Casimir inequalities for the spin-(½, 3/2, 3/2, ½) Heisenberg orthogonal-dimer chain

Each cell n ∈ ℤ has spins aₙ, bₙ, cₙ and dₙ of lengths ½, 3/2, 3/2 and ½ (ħ = 1), and

H = Σₙ [2 (aₙ·bₙ + aₙ·cₙ + bₙ·dₙ + cₙ·dₙ) + bₙ·cₙ + dₙ·aₙ₊₁].

Bound the ground-state energy per cell, e, in exact rationals by adding angular momenta.

Bounds and percentage ranges are rounded outwards (lower ends down, upper ends up), but a fraction's decimal after ≈ is rounded to the nearest. The gap and percentages come from the printed bounds.

Averaged over n, let x = ⟨aₙ·bₙ + aₙ·cₙ + bₙ·dₙ + cₙ·dₙ⟩/4, y = ⟨bₙ·cₙ⟩ and z = ⟨dₙ·aₙ₊₁⟩, so that e = 8x + y + z. A block here is two groups of spins, with one coupling inside each and one between them. The pairs in a group of total length A add up to [A(A + 1) − Σs(s + 1)]/2, and groups of lengths A ≥ B have a scalar product in [−B(A + 1), AB]. A block's lowest level, averaged over its images under the lattice's symmetries, is a linear inequality on the means, and a linear program combines these.

Single bonds give x ≥ −5/4, y ≥ −15/4 and z ≥ −3/4, so e ≥ −10 − 15/4 − 3/4 = −29/2 = −14.5.

Blocks of three spins:
- With b₁ + c₁ of length 0, 1, 2 or 3, 4 a₁·(b₁ + c₁) + b₁·c₁ is at least 0 − 15/4 = −15/4, −4 − 11/4 = −27/4, −6 − 3/4 = −27/4 or −8 + 9/4 = −23/4, so 8x + y ≥ −27/4 (the last optimum had −55/4).
Then e = (8x + y) + z ≥ −27/4 − 3/4 = −15/2 = −7.5. An optimal point is x = −1/2, y = −11/4, z = −3/4. Such blocks of four, five or six gain nothing in x, y and z alone.

Bring in the uncoupled p = ⟨bₙ·aₙ₊₁ + cₙ·aₙ₊₁ + dₙ·bₙ₊₁ + dₙ·cₙ₊₁⟩/4, which must cancel in the end:
- With b₁ + c₁ + a₂ of length ½, 3/2, 5/2 or 7/2, 5 d₁·(b₁ + c₁ + a₂) + b₁·c₁ + b₁·a₂ + c₁·a₂ is at least −15/4 − 15/4 = −15/2, −25/4 − 9/4 = −17/2, −35/4 + 1/4 = −17/2 or −45/4 + 15/4 = −15/2, so 10x + y + 5z + 2p ≥ −17/2.
- With b₁ + c₁ of length 0, 1, 2 or 3, −4 a₂·(b₁ + c₁) + b₁·c₁ is at least 0 − 15/4 = −15/4, −2 − 11/4 = −19/4, −4 − 3/4 = −19/4 or −6 + 9/4 = −15/4, so y − 8p ≥ −19/4.
Then e = (3/4)(8x + y) + (1/5)(10x + y + 5z + 2p) + (1/20)(y − 8p) ≥ −81/16 − 17/10 − 19/80 = −7. An optimal point is x = −1/2, y = −11/4, z = −1/4, p = 1/4.

All two-group blocks of up to six among seven consecutive spins (ordered a₁, b₁, c₁, d₁, a₂, …), with 11 unknowns, stay at −7. The uncoupled p was picked with hindsight, by trying subsets of the means in this program's certificate.

From above, take products of blocks in which two groups at full length are coupled to their least total spin. The projection theorem gives the moments, and a bond between blocks has their product. Periods of 1 and 2 cells were searched.
- Single spins, repeated every two cells: point a₁, d₁, b₂, c₂ up and b₁, c₁, a₂, d₂ down. Then x = −3/4, y = 9/4 and z = −1/4, so e ≤ −4.
- Pairs, repeated every cell: couple b₁ with a₁ to total spin 1, pointing up, so that ⟨a₁·b₁⟩ = −5/4, ⟨bᶻ₁⟩ = 5/4 and ⟨aᶻ₁⟩ = −1/4; likewise c₁ with d₁, pointing down. Then x = (−2×5/4 + 2×5/16)/4 = −15/32, y = −25/16 and z = −1/16, so e ≤ −43/8 = −5.375.
- Up to five spins, repeated every two cells: couple b₁ + c₁ (spin 3) with a₁ + d₁ (spin 1) to total spin 2, pointing up, so that, for example, ⟨a₁·b₁⟩ = −1, ⟨bᶻ₁⟩ = 4/3 and ⟨aᶻ₁⟩ = −1/3; likewise b₂ + c₂ with a₂ + d₂, pointing down. Then x = −1, y = 9/4 and z = −1/9, so e ≤ −211/36 ≈ −5.8611.

Numerically, weighted clusters of 9 spins certify e ≥ −6.892 (0.2 s for the best cluster tried), and a matrix-product state of bond dimension 32 certifies e ≤ −6.865 (4 s). The gap between the rational bounds −7 and −211/36 is 1.14, about 17% of |e| ≈ 6.865. By the numerical bounds, the rational lower bound's own error is 9 to 12% of that gap.

The matrix-product state has x = −0.7464, y = −0.7504, z = −0.1437 and p = 0.3093 (uncertified). Its excess over −7 is the sum of each inequality's slack times its multiplier:

inequality | slack | multiplier | product
8x + y ≥ −27/4 | 0.0284 | 3/4 | 0.0213
10x + y + 5z + 2p ≥ −17/2 | 0.1857 | 1/5 | 0.0371
y − 8p ≥ −19/4 | 1.5252 | 1/20 | 0.0763

These products, from the rounded means, add up to 0.1347.

With coupling J on the y and z bonds, e = 8x + Jy + Jz. Keep to coupled pairs. Other blocks then matter too:
- a₁·(b₁ + c₁) ≥ −½×(3 + 1), so x ≥ −1.
- With b₁ + c₁ of length 0, 1, 2 or 3, 6 a₁·(b₁ + c₁) + b₁·c₁ is at least 0 − 15/4 = −15/4, −6 − 11/4 = −35/4, −9 − 3/4 = −39/4 or −12 + 9/4 = −39/4, so 12x + y ≥ −39/4.
- d₁·(b₁ + c₁ + a₂) ≥ −½×(7/2 + 1), so 2x + z ≥ −9/4.
- (a₁ + b₁ + c₁)² ≥ 3/4 (spin ½ or more) puts its three pairs' sum at or above (3/4 − 3/4 − 2×15/4)/2, so 2x + y ≥ −15/4.

J | optimal x, y, z | e ≥
0 to 4/7 | −1, 9/4, −1/4 | −8 + 2J
4/7 to 1 | −3/4, −3/4, −3/4 | −6 − (3/2)J
1 to 4 | −1/2, −11/4, −3/4 | −4 − (7/2)J
4 to 8 | 0, −15/4, −3/4 | −(9/2)J